Six particles with a power-law potential: the lowest level of each permutation symmetry

Six particles of equal mass move in the three-dimensional continuum at zero total momentum, with H = Σpᵢ²/2m + Σv(rᵢⱼ) over 15 pairs and v(r) = r^(5/2). Units are ħ = m = 1. Functions of their positions are sorted by Young diagrams, from the symmetric [6] to the antisymmetric [1,1,1,1,1,1]. Bound the bottom E of the spectrum for each diagram. Which orderings follow?

Bounds and ranges are rounded outwards (lower ends down, upper ends up). Gaps come from the printed numbers.

Pairs. At zero total momentum H is the sum over pairs of ap² + v with a = 2/6 (Hall–Post), so an even pair is above that operator's lowest even level, and an odd pair above its lowest odd one. These are at least 1.761 and 3.062. On average, even pairs outnumber odd ones by the diagram's content, Σ(column − row).
Stars. H is also half the sum, over each choice of a central particle, of the others moving independently around it in ap² + v with a = 1/5 (Lévy-Leblond). They must fill its levels as if each column of the diagram were one kind of fermion. Let Fₙ be the sum of the lowest n states; labels such as 1p count the levels within a partial wave. A column of length n then contributes [(6 − n)Fₙ + nFₙ₋₁]/2. The lowest states are at or above 1.325 (1s), 2.306 (1p ×3) and 3.329 (1d ×5).
diagram | content | even, odd pairs | pairs: E ≥
[6] | 15 | 15, 0 | 26.41
[5,1] | 9 | 12, 3 | 30.31
[4,2] | 5 | 10, 5 | 32.92
[4,1,1] | 3 | 9, 6 | 34.22
[3,3] | 3 | 9, 6 | 34.22
[3,2,1] | 0 | 7.5, 7.5 | 36.17
[3,1,1,1] | −3 | 6, 9 | 38.12
[2,2,2] | −3 | 6, 9 | 38.12
[2,2,1,1] | −5 | 5, 10 | 39.42
[2,1,1,1,1] | −9 | 3, 12 | 42.02
[1,1,1,1,1,1] | −15 | 0, 15 | 45.93
Stars beat pairs for none of these; for [1,1,1,1,1,1] they give 3 F₅ ≥ 34.71.

Upper bounds come from one determinant for each column, a product that has exactly that symmetry because the columns fill nested sets of oscillator orbitals, the lowest being exp(−r²/2s), filled in the order x, y, z, xx, xy, xz, yy, …. With Q quanta, their internal kinetic energy is (Q + 7.5)/2s, and their potential energy is a sum of Talmi integrals Iₖ, the means of v in the densities r²ᵏ exp(−r²/2s). As v is convex in r², any tangent α + λr² lies below it, and that solvable problem bounds E from the same side (envelope theory). The gap to the best lower bound is relative to the trial state's kinetic energy.
diagram | Q | ⟨V⟩ | s | E ≤ | envelope: E ≥ | gap
[6] | 0 | 15I₀ | 0.255 | 26.44 | 25.41 | 0.20%
[5,1] | 1 | 12I₀ + 3I₁ | 0.252 | 30.36 | 29.20 | 0.30%
[4,2] | 2 | (39/4)I₀ + (9/2)I₁ + (3/4)I₂ | 0.249 | 34.31 | 33.04 | 6.7%
[4,1,1] | 2 | 9I₀ + 6I₁ | 0.25 | 34.27 | 33.04 | 0.26%
[3,3] | 3 | (33/4)I₀ + (9/2)I₁ + (9/4)I₂ | 0.247 | 38.31 | 36.93 | 6.5%
[3,2,1] | 3 | 7I₀ + 7I₁ + I₂ | 0.247 | 38.23 | 36.93 | 6.1%
[3,1,1,1] | 3 | 6I₀ + 9I₁ | 0.248 | 38.17 | 36.93 | 0.24%
[2,2,2] | 4 | 5I₀ + 8I₁ + 2I₂ | 0.245 | 42.20 | 40.85 | 5.8%
[2,2,1,1] | 4 | (17/4)I₀ + (19/2)I₁ + (5/4)I₂ | 0.246 | 42.15 | 40.85 | 5.6%
[2,1,1,1,1] | 5 | (23/8)I₀ + (95/8)I₁ − (19/8)I₂ + (21/8)I₃ | 0.243 | 46.28 | 44.82 | 5.7%
[1,1,1,1,1,1] | 7 | (29/2)I₁ − 5I₂ + (11/2)I₃ | 0.24 | 54.40 | 52.86 | 5.1%

What follows. The bounds order 50 of the 55 pairs of diagrams, through chains of these steps: [6] is below [5,1]; [5,1] is below [4,2] and [4,1,1]; [4,2] and [4,1,1] are below [3,3], [3,2,1] and [3,1,1,1]; [3,3], [3,2,1] and [3,1,1,1] are below [2,2,2] and [2,2,1,1]; [2,2,2] and [2,2,1,1] are below [2,1,1,1,1]; [2,1,1,1,1] is below [1,1,1,1,1,1]. Among them are [4,1,1] < [3,3] and [3,1,1,1] < [2,2,2], where neither diagram comes from the other by moving boxes downwards. The step from [6] to [5,1] costs between 3.870 and 3.950.